Choosing N-representability conditions beyond P, Q and G: 7 electrons in 6 orbitals of BF⁻ at 1.65 Å

BF⁻, with its nuclei 1.65 Å apart along z. We keep 7 electrons in 6 delocalized ROHF/cc-pVTZ orbitals of the quartet, named by their main parts, and freeze the other 8. Filled in the mean field: 1 = σ(B–F) + sp(F), 2 = σ(B–F) − sp(F). Half filled: 3 = s(B), 4 = px(B), 5 = py(B). Empty: 6 = σ*(B–F).

H = Σ h_pq E_pq + ½ Σ (pq|rs)(E_pq E_rs − δ_qr E_ps), where E_pq = a_p†a_q + b_p†b_q, and a and b annihilate up and down electrons. Our bounds are for this finite model, defined by these rounded integrals, with h_pq = h_qp, (pq|rs) = (qp|rs) = (rs|pq) and all others zero. Repulsion integrals under 2 were replaced by their mean field. All energies are in millihartree.
h11 = −4338, h22 = −3406, h33 = −2064, h44 = −1861, h55 = −1861, h66 = −2299, h12 = −79, h13 = 97, h16 = 266, h23 = 168, h26 = 228, h36 = −272
(11|11) = 877, (11|22) = 777, (11|33) = 275, (11|44) = 279, (11|55) = 279, (11|66) = 479, (22|22) = 754, (22|33) = 294, (22|44) = 298, (22|55) = 298, (22|66) = 486, (33|33) = 468, (33|44) = 408, (33|55) = 408, (33|66) = 401, (44|44) = 407, (44|55) = 366, (44|66) = 383, (55|55) = 407, (55|66) = 383, (66|66) = 502
(12|12) = 155, (13|13) = 9, (14|14) = 4, (15|15) = 4, (16|16) = 51, (23|23) = 25, (24|24) = 10, (25|25) = 10, (26|26) = 91, (34|34) = 80, (35|35) = 80, (36|36) = 56, (45|45) = 21, (46|46) = 22, (56|56) = 22
(11|12) = −13, (11|13) = −37, (11|16) = −111, (11|23) = −97, (11|26) = −145, (11|36) = 97, (22|12) = −20, (22|13) = −24, (22|16) = −71, (22|23) = −83, (22|26) = −112, (22|36) = 91, (33|12) = 39, (33|16) = 2, (33|23) = 28, (33|26) = 41, (33|36) = −46, (44|12) = 39, (44|16) = 5, (44|23) = 27, (44|26) = 47, (44|36) = −8, (55|12) = 39, (55|16) = 5, (55|23) = 27, (55|26) = 47, (55|36) = −8, (66|12) = 73, (66|13) = −18, (66|16) = −31, (66|23) = −7, (66|26) = 17, (66|36) = 32
(12|13) = −29, (12|16) = −41, (12|23) = 11, (12|26) = 27, (12|36) = 10, (13|16) = 20, (13|23) = 7, (13|26) = 12, (13|36) = −7, (14|34) = 4, (14|46) = 2, (15|35) = 4, (15|56) = 2, (16|23) = 22, (16|26) = 46, (16|36) = −15, (23|26) = 43, (23|36) = −15, (24|34) = 20, (24|46) = 11, (25|35) = 20, (25|56) = 11, (26|36) = −14, (34|46) = 13, (35|56) = 13

How cheaply can we bound the energy E of the lowest quartet to within 0.3? The variational 2-RDM (two-electron reduced density matrix) lower bound, or bootstrap, is a semidefinite program. Its unknowns are the one- and two-body moments (expectation values), and it minimizes ⟨H⟩ under conditions that the true state meets. The moments that it finds, the minimizer, need not be those of any state. They can be taken real, and averaged over spin rotations and the changes of orbitals' signs that leave H unchanged. For an open shell, averaging over rotations makes the program smaller but the bound weaker. We start with the sum rules ⟨N⟩ = 7, ⟨E_pq N⟩ = 7⟨E_pq⟩ and ⟨S²⟩ = 15/4, and with ⟨O†O⟩ ≥ 0 for every O that removes two electrons (the P condition), adds two (Q) or moves one (G). At each step we try further conditions, going on to larger ones, up to a limit, if none gains much. We shortlist them by their results, and from that list keep the cheapest that meets the target, or else the cheapest that gains at least half as much as the best.

For orbital 1, say, n1 = E11, m1 = 2 − n1, q1 = n1 − 1, S1 is its spin, and z1, s1 and d1 project on zero, single and double occupation. A configuration lists the number of electrons in each orbital. The upper bound comes from a truncated configuration-interaction (CI) trial state, here CI in the configurations 221110, 201112, 211111, 202111, 111112, 112111, 021112, 210112, 212110, 220111, 120112 and 121111, at −12472.842. Its main configurations, with their weights rounded down, are 221110 98.8%, 201112 0.50%, 211111 0.22%, 202111 0.18%, 111112 0.10%, 112111 0.02%. We build several such states with the help of full CI, which is affordable here, and pick one with a small error. Full CI also guides the search, by showing how much is left to gain. Numbers are computed in floating point unless they are called proved. Proved bounds are rounded outwards. Unproved energies and gains can be off by 1 in their last digit, as we round them so that they add up. Working uses the printed numbers, an expectation value given without working uses the unrounded moments, and a 0 may be a small number rounded.

Step 1. P, Q and G give −12476.257, which leaves a gap of 3.415. We show a few of the moments, rounded, in units of 10⁻⁴. We mostly pick ones that differ a lot from the trial state's, or that a test below depends on.
moment | meaning | trial state | minimizer
d6 | σ*(B–F) doubly occupied | 66 | 129
q3 | excess electrons in s(B) | 19 | 179
s3 | s(B) singly occupied | 9974 | 9790
S4·S6 | spin correlation of px(B) and σ*(B–F) | 10 | 61
S5·S6 | spin correlation of py(B) and σ*(B–F) | 10 | 61
E62 | an electron from orbital 2 to σ*(B–F) | 362 | 417
E62² | a pair from orbital 2 to σ*(B–F) | −1407 | −1710
Against the trial state, the minimizer changes the terms of H that move no electrons by +5.95. Among the others, it saves most on moving a pair from orbital 2 to σ*(B–F) (−2.76), then an electron from orbital 2 to σ*(B–F) (−2.30), then two electrons from orbital 2 to s(B) and σ*(B–F) (−1.01).

To find the numbered tests, we scan thousands of simple inequalities at the minimizer, and pick a few that it breaks, favouring short ones with a large estimated gain. For contrast, we sometimes add one that it meets.

(1) Let T = S1 + S2 + S6, the spin of orbitals 1, 2 and 6, and X = s2 − s1 − s6. If just 2 is singly occupied, X = 1 and a spin is left over, so T² ≥ ¾. Otherwise X ≤ 0. So T² ≥ ¾X.
⟨T² − ¾X⟩ = ⟨(3/2) s1 + (3/2) s6 + 2 S1·S2 + 2 S1·S6 + 2 S2·S6⟩ = (3/2)(19) + (3/2)(24) + 2(−13) + 2(−1) + 2(−2) = 32.5, so it holds. The trial state gives 64.

(2) While σ*(B–F) holds one electron, the other orbitals have spin 1 or 2, to make 3/2 in all. Then S6·S = ½(S² + S6² − (S − S6)²) is 5/4 or −¾. So S6·S ≤ (5/4) s6.
⟨S6·S⟩ = ⟨¾ s6 + S1·S6 + S2·S6 + S3·S6 + S4·S6 + S5·S6⟩ = ¾(24) + (−1) + (−2) + 24 + 61 + 61 = 161
⟨(5/4) s6 − S6·S⟩ = (5/4)(24) − 161 = −131, which is impossible. The trial state gives 2.5.

(3) An odd number of electrons in py(B) leaves a net spin. With Y = q5 and T = S5 − 2 S6, Y + 2Tz is odd, so its square is at least 1, and averaging over rotations gives 3Y² + 4T² ≥ 3.
⟨Y²⟩ = ⟨1 − s5⟩ = 10000 − 9905 = 95
⟨T²⟩ = ⟨¾ s5 + 3 s6 − 4 S5·S6⟩ = ¾(9905) + 3(24) − 4(61) ≈ 7257
⟨3Y² + 4T² − 3⟩ = 3(95) + 4(7257) − 30000 = −687, which is impossible. The trial state gives 371.

Erdahl's T1 condition is ⟨O†O + OO†⟩ ≥ 0 for any sum O of products of three annihilators. The three-body terms cancel. T2 is like T1, but for products of a creator followed by two annihilators. Braces limit O to some orbitals. Three sets in braces give the orbitals for each of O's three factors. Doublet or quartet limits O to that spin. We can ask that a few orbitals have a positive reduced density matrix, with only the electron numbers and spins that the other orbitals can complete. Its higher moments are new unknowns, shared with any other condition on those orbitals. A triangle inequality says that the probabilities of an occupation pattern on three spin orbitals and of its opposite have a nonnegative sum.
A condition's cost is its number of Lagrange multipliers: one for an equation or inequality, and r(r + 1)/2 for each spin block with r rows, which makes 2034 for P, Q and G. Its least eigenvalue is that of its matrix at the current minimizer, in the moments' units, with a row for each distinct product of operators. Its gain is the rise in the bound when we add it and solve again. A density matrix has a row for each allowed state. Higher moments are chosen to make the least eigenvalue as large as possible, even where kept conditions share them.
To search for good orbitals for a type of condition, we estimate the gains of many choices, solve with up to three of the most promising, and list the best. Other candidates may just take the orbitals of a numbered test. In all we solve with 16 conditions, and list 10.
condition | cost | least eigenvalue | gain
(2) alone | 1 | – | 0.785
(2) for every choice of orbitals | 6 | – | 1.246
density matrix of {5,6} | 14 | −39 | 0.436
(3) for every choice of orbitals | 30 | – | 0.307
T2 on {5,6} | 39 | −69 | 0.317
density matrix of {3,4,6} | 76 | −12 | 1.182
doublet T2 on {2,3,6}†{5}{2,6} | 78 | −85 | 1.116
T1 on {2,6}{4,5}{1,2,6} | 157 | −75 | 1.536
quartet T2 on {1,2,3,6} | 300 | −11 | 0.120
all triangle inequalities | 440 | −28 | 0.382
We keep (2) alone, and the gap falls to 2.630.

Step 2.
moment | meaning | trial state | minimizer
q5 | excess electrons in py(B) | 0 | −39
s3 | s(B) singly occupied | 9974 | 9888
S2·S3 | spin correlation of orbital 2 and s(B) | 5 | 33
S2·S4 | spin correlation of orbital 2 and px(B) | −7 | 29
E62 | an electron from orbital 2 to σ*(B–F) | 362 | 432

(4) The spin of s(B) can couple to orbital 2 only while that holds one electron, and S2·S3 is −¾ in a singlet and ¼ in a triplet. So S2·S3 ≤ ¼ s2.
⟨¼ s2 − S2·S3⟩ = ¼(49) − 33 = −20.75, which is impossible. The trial state gives 4.9. Mixing in 20.75/25.65 ≈ 81% of the trial state would repair it, so alone it can close at most that much of the gap.

(5) Let T = S1 + S2, the spin of orbitals 1 and 2, and R = S − T. They must couple to spin 3/2, so T·S = ½(S² + T² − R²) is 0 if T² = 0, and otherwise has these ranges: T² = ¾, −¾ to 5/4; T² = 2, −3/2 to 5/2. So 5 T² − 3 T·S ≥ 0.
⟨T²⟩ = ⟨¾ s1 + ¾ s2 + 2 S1·S2⟩ = ¾(18) + ¾(49) + 2(−12) = 26.25
⟨T·R⟩ = ⟨S1·S3 + S1·S4 + S1·S5 + S1·S6 + S2·S3 + S2·S4 + S2·S5 + S2·S6⟩ = 2 + 4 + 4 + (−1) + 33 + 29 + 29 + (−3) = 97
With T·S = T² + T·R, ⟨5 T² − 3 T·S⟩ = ⟨2 T² − 3 T·R⟩ = 2(26.25) − 3(97) = −238.5, which is impossible. The trial state gives 77. So alone it can close at most 238.5/315.5 ≈ 76% of the gap.

(6) An orbital that is empty or doubly occupied acts as a spin ½ (Anderson's pseudospin), which adding a pair flips. W = ¼[(n5 − 1)(n6 − 1) + (E56² + E65²)] is a product of the pseudospins of py(B) and σ*(B–F). It is ¼ or −¾ if neither is singly occupied, and otherwise 0. So W ≤ ¼(1 − s5).
⟨¼(1 − s5) − W⟩ = ⟨¼ + ¼ q5 − ¼ s5 − ¼ q5n6 − ½ E65²⟩ = 2500 + ¼(−39) − ¼(9960) − ¼(24) − ½(7) = −9.25, which is impossible. The trial state gives 0.

We solve with 14 conditions, and list 10.
condition | cost | least eigenvalue | gain
(4) alone | 1 | – | 0.064
(5) alone | 1 | – | 0.303
density matrix of {5,6} | 14 | −16 | 0.042
(4) for every choice of orbitals | 30 | – | 0.185
T2 on {2,3} | 39 | −25 | 0.060
doublet T2 on {4}†{2,3,6}{2,3,6} | 45 | −70 | 0.723
T1 on {2,6}{4,5}{1,2,6} | 157 | −46 | 0.787
T1 on {2,6}{2,3,6}{3,4,5} | 281 | −72 | 1.762
quartet T2 on {1,2,3,6} | 300 | −13 | 0.048
all triangle inequalities | 440 | −19 | 0.116
The last addition has cut the gain of the density matrix of {5,6} from 0.436 to 0.042. We keep T1 on {2,6}{2,3,6}{3,4,5}, and the gap falls to 0.868.

Step 3.
moment | meaning | trial state | minimizer
s3 | s(B) singly occupied | 9974 | 9947
s4 | px(B) singly occupied | 10000 | 9981
m2n6 | holes in orbital 2 times electrons in σ*(B–F) | 287 | 304
q4q5 | excess electrons in px(B) times excess electrons in py(B) | 0 | −9
E62 | an electron from orbital 2 to σ*(B–F) | 362 | 382

(7) X = −q4 − q5, or 2 less the electrons in px(B) and py(B), takes integer values, so X² ≥ X.
⟨X⟩ = ⟨−q4 − q5⟩ = −(−15) − (−15) = 30
⟨X²⟩ = ⟨2 − s4 − s5 + 2 q4q5⟩ = 20000 − 9981 − 9981 + 2(−9) = 20
⟨½X(X − 1)⟩ = ½(20) − ½(30) = −5, which is impossible. The trial state gives 0.

(8) An odd number of electrons in orbitals 1 and 2 leaves a net spin. With Y = m1 + m2 − 2 n6 + 1 and T = S1 + S2, Y + 2Tz is odd, so 3Y² + 4T² ≥ 3.
⟨Y²⟩ = ⟨1 + 3 m1 + 3 m2 + 2 z1 + 2 z2 + 8 d6 + 2 m1m2 − 4 m1n6 − 4 m2n6⟩ = 10000 + 3(25) + 3(178) + 2(3) + 2(71) + 8(70) + 2(17) − 4(46) − 4(304) = 9951
⟨T²⟩ = ⟨¾ s1 + ¾ s2 + 2 S1·S2⟩ = ¾(18) + ¾(35) + 2(−12) = 15.75
⟨3Y² + 4T² − 3⟩ = 3(9951) + 4(15.75) − 30000 = −84, which is impossible. The trial state gives 51. So alone it can close at most 84/135 ≈ 62% of the gap.

We solve with 15 conditions, and list 9.
condition | cost | least eigenvalue | gain
(7) alone | 1 | – | 0.016
(8) alone | 1 | – | 0.013
(7) for every choice of orbitals | 15 | – | 0.016
T2 on {1,2} | 39 | 0.95 | 0.000
(8) for every choice of orbitals | 60 | – | 0.013
quartet T2 on {1,2}†{1,4,5}{2,4,5} | 78 | −0.34 | 0.002
T1 on {2,6}{4,5}{1,2,6} | 157 | −12 | 0.191
T1 on {1,2,3,6} | 220 | −12 | 0.250
T1 on {2,6}{2,4,6}{1,3,4,6} | 328 | −13 | 0.226
We keep T1 on {2,6}{4,5}{1,2,6}, and the gap falls to 0.677.

Step 4.
moment | meaning | trial state | minimizer
s3 | s(B) singly occupied | 9974 | 9962
s4 | px(B) singly occupied | 10000 | 9991
S2·S3 | spin correlation of orbital 2 and s(B) | 5 | 10
E62 | an electron from orbital 2 to σ*(B–F) | 362 | 364
E35E65 | electrons from py(B) to s(B) and from py(B) to σ*(B–F) | 0 | −6
Against the trial state, the minimizer changes the terms of H that move no electrons by +0.98. Among the others, it saves most on moving an electron from orbital 2 to σ*(B–F) (−0.50), then two electrons from orbital 1 to s(B) and σ*(B–F) (−0.27), then two electrons from orbital 2 to s(B) and σ*(B–F) (−0.26).

(9) While s(B) holds one electron, the other orbitals have spin 1 or 2, to make 3/2 in all. Then S3·S = ½(S² + S3² − (S − S3)²) is 5/4 or −¾. So S3·S ≤ (5/4) s3.
⟨S3·S⟩ = ⟨¾ s3 + S1·S3 + S2·S3 + S3·S4 + S3·S5 + S3·S6⟩ = ¾(9962) + 2 + 10 + 2484 + 2484 + 6 = 12457.5
⟨(5/4) s3 − S3·S⟩ = (5/4)(9962) − 12457.5 = −5, which is impossible. The trial state gives 8.8. So alone it can close at most 5/13.8 ≈ 36% of the gap.

T2′ extends T2 by letting each of its two squares add its own single annihilators, on any of the same orbitals, to O.
(10) This tests the amplitude for moving two electrons from py(B) to s(B) and σ*(B–F) with the T2′ operators u = E65a5, v = q5a3 and w = q4a3, writing (u,v) for ⟨u†v + vu†⟩.
(u,u) = ⟨½ + ½ q5 − ½ s5 − ½ q5n6⟩ = 5000 + ½(−7) − ½(9991) − ½(1) = 0.5
(v,v) = ⟨1 − s5⟩ = 10000 − 9991 = 9
(w,w) = ⟨1 − s4⟩ = 10000 − 9991 = 9
(u,v) = ⟨−E35E65⟩ = 6
(u,w) = 0
(v,w) = ⟨q4q5⟩ = −4
For O = 4u − 2v − w, (O,O) = 16(0.5) + 4(9) + 9 − 16(6) − 8(0) + 4(−4) = −59, which is impossible. The trial state gives 0.

We solve with 17 conditions, and list 9.
condition | cost | least eigenvalue | gain
(9) alone | 1 | – | 0.009
(10) alone | 1 | – | 0.002
(9) for every choice of orbitals | 6 | – | 0.009
T2 on {1,2} | 39 | 0.84 | 0.000
density matrix of {2,3,6} | 76 | −1.1 | 0.178
T1 on {3,6}{2,3,4}{2,4,6} | 181 | −3.3 | 0.041
T1 on {1,2,3,6} | 220 | −8.1 | 0.188
doublet T2 on {1,2,6}†{2,6}{2,3,6} | 300 | −7.4 | 0.051
all triangle inequalities | 440 | 0.22 | 0.000
We keep the density matrix of {2,3,6}, and the gap falls to 0.499.

Step 5.
moment | meaning | trial state | minimizer
q3 | excess electrons in s(B) | 19 | 29
s3 | s(B) singly occupied | 9974 | 9958
E62 | an electron from orbital 2 to σ*(B–F) | 362 | 364
E43² | a pair from s(B) to px(B) | 0 | −7
E34E64 | electrons from px(B) to s(B) and from px(B) to σ*(B–F) | 0 | −7

(11) This tests the amplitude for moving two electrons from px(B) to s(B) and σ*(B–F) with the T2′ operators u = E64a4, v = q4a3 and w = E34a4.
(u,u) = ⟨½ + ½ q4 − ½ s4 − ½ q4n6⟩ = 5000 + ½(−5) − ½(9993) − ½(0) = 1
(v,v) = ⟨1 − s4⟩ = 10000 − 9993 = 7
(w,w) = ⟨½ − ½ s4 − ½ q3q4⟩ = 5000 − ½(9993) − ½(−6) = 6.5
(u,v) = ⟨−E34E64⟩ = 7
(u,w) = ⟨−½ E63q4⟩ = −½(0) = 0
(v,w) = ⟨−E43²⟩ = 7
For O = 3u − 2v + w, (O,O) = 9(1) + 4(7) + 6.5 − 12(7) + 6(0) − 4(7) = −68.5, which is impossible. The trial state gives 0.

We solve with 22 conditions, and list 11.
condition | cost | least eigenvalue | gain
T1 on {3,4,5} | 37 | −0.31 | 0.001
T2 on {1,2} | 39 | 0.65 | 0.000
(11) for every choice of orbitals | 120 | – | 0.021
T2′ on {3,4,6}†{4}{3,4} | 126 | −3.1 | 0.005
T1 on {1,2,3,6} | 220 | −4.4 | 0.041
T1 on {2,6}{3,4}{1,2,4,6} | 289 | −5.6 | 0.081
quartet T2 on {1,2,3,6} | 300 | −0.06 | 0.004
T2 on {3,4,6} | 423 | −1.3 | 0.000
all triangle inequalities | 440 | 0.69 | 0.000
T1 on {4,5}{1,2,6}{2,3,6} | 484 | −4.9 | 0.143
T2′ on {4,5,6}†{3,4,5}{3,4,5} | 675 | −3.6 | 0.020
We keep T1 on {2,6}{3,4}{1,2,4,6}, and the gap falls to 0.418.

Step 6.
moment | meaning | trial state | minimizer
q3 | excess electrons in s(B) | 19 | 28
s3 | s(B) singly occupied | 9974 | 9962
q3q5 | excess electrons in s(B) times excess electrons in py(B) | 0 | 3
E62 | an electron from orbital 2 to σ*(B–F) | 362 | 365
E53² | a pair from s(B) to py(B) | 0 | −7

(12) W = ¼[(n3 − 1)(n5 − 1) − (E35² + E53²)] is a product of the pseudospins of s(B) and py(B). It is ¼ or −¾ if neither is singly occupied, and otherwise 0. So W ≤ ¼(1 − s5).
⟨¼(1 − s5) − W⟩ = ⟨¼ − ¼ s5 − ¼ q3q5 + ½ E53²⟩ = 2500 − ¼(9992) − ¼(3) + ½(−7) = −2.25, which is impossible. The trial state gives 0.

We solve with 16 conditions, and list 8.
condition | cost | least eigenvalue | gain
density matrix of {3,5} | 14 | −2.4 | 0.013
(12) for every choice of orbitals | 30 | – | 0.006
T2 on {4,6} | 39 | −2.8 | 0.003
doublet T2 on {2,3,5,6}†{5}{3,5,6} | 210 | −6.2 | 0.016
T1 on {2,3,5,6} | 220 | −6.8 | 0.028
T1 on {2,6}{1,3,5}{2,5,6} | 281 | −3.9 | 0.066
density matrix of {2,3,5,6} | 372 | −0.80 | 0.138
T1 on {4,5}{1,2,6}{2,3,6} | 484 | −4.5 | 0.078
We keep the density matrix of {2,3,5,6}, and the gap falls to 0.280.

These six additions cost 1176, and meet the target. Leaving out each addition in turn would lose 0.000, 0.000, 0.011, 0.000, 0.090 and 0.138. So T1 on {2,6}{2,3,6}{3,4,5}, the costliest that the target can spare, could now be dropped, which would save 281 and leave a gap of 0.280. For comparison, P, Q and G would leave 0.303 with all of T1 at a cost of 2695, or 0.159 with all of T2′ at a cost of 30201.

For the member of the multiplet with Sz = S, which S₊ annihilates, instead of the average over rotations, P, Q and G alone would cost 5772 and leave an energy gap of 0.125.

For the conditions that we kept, the Lagrange multipliers write H as a constant plus terms with nonnegative expectation values (a sum-of-squares certificate, too long to print). Rounding them and the trial state, checking in exact arithmetic and rounding the result outwards proves −12473.123 ≤ E ≤ −12472.842.
Evaluating the certificate in the trial state shows where the remaining gap is, rounded so as to add up: 0.001 in P, 0.064 in Q, 0.123 in G, 0.015 in T1 on {2,6}{4,5}{1,2,6}, 0.003 in the density matrix of {2,3,6}, 0.061 in T1 on {2,6}{3,4}{1,2,4,6} and 0.013 in the density matrix of {2,3,5,6}. The other conditions have under 0.001 each. Full CI gives −12472.967, so 0.125 of the gap is the trial state's own error.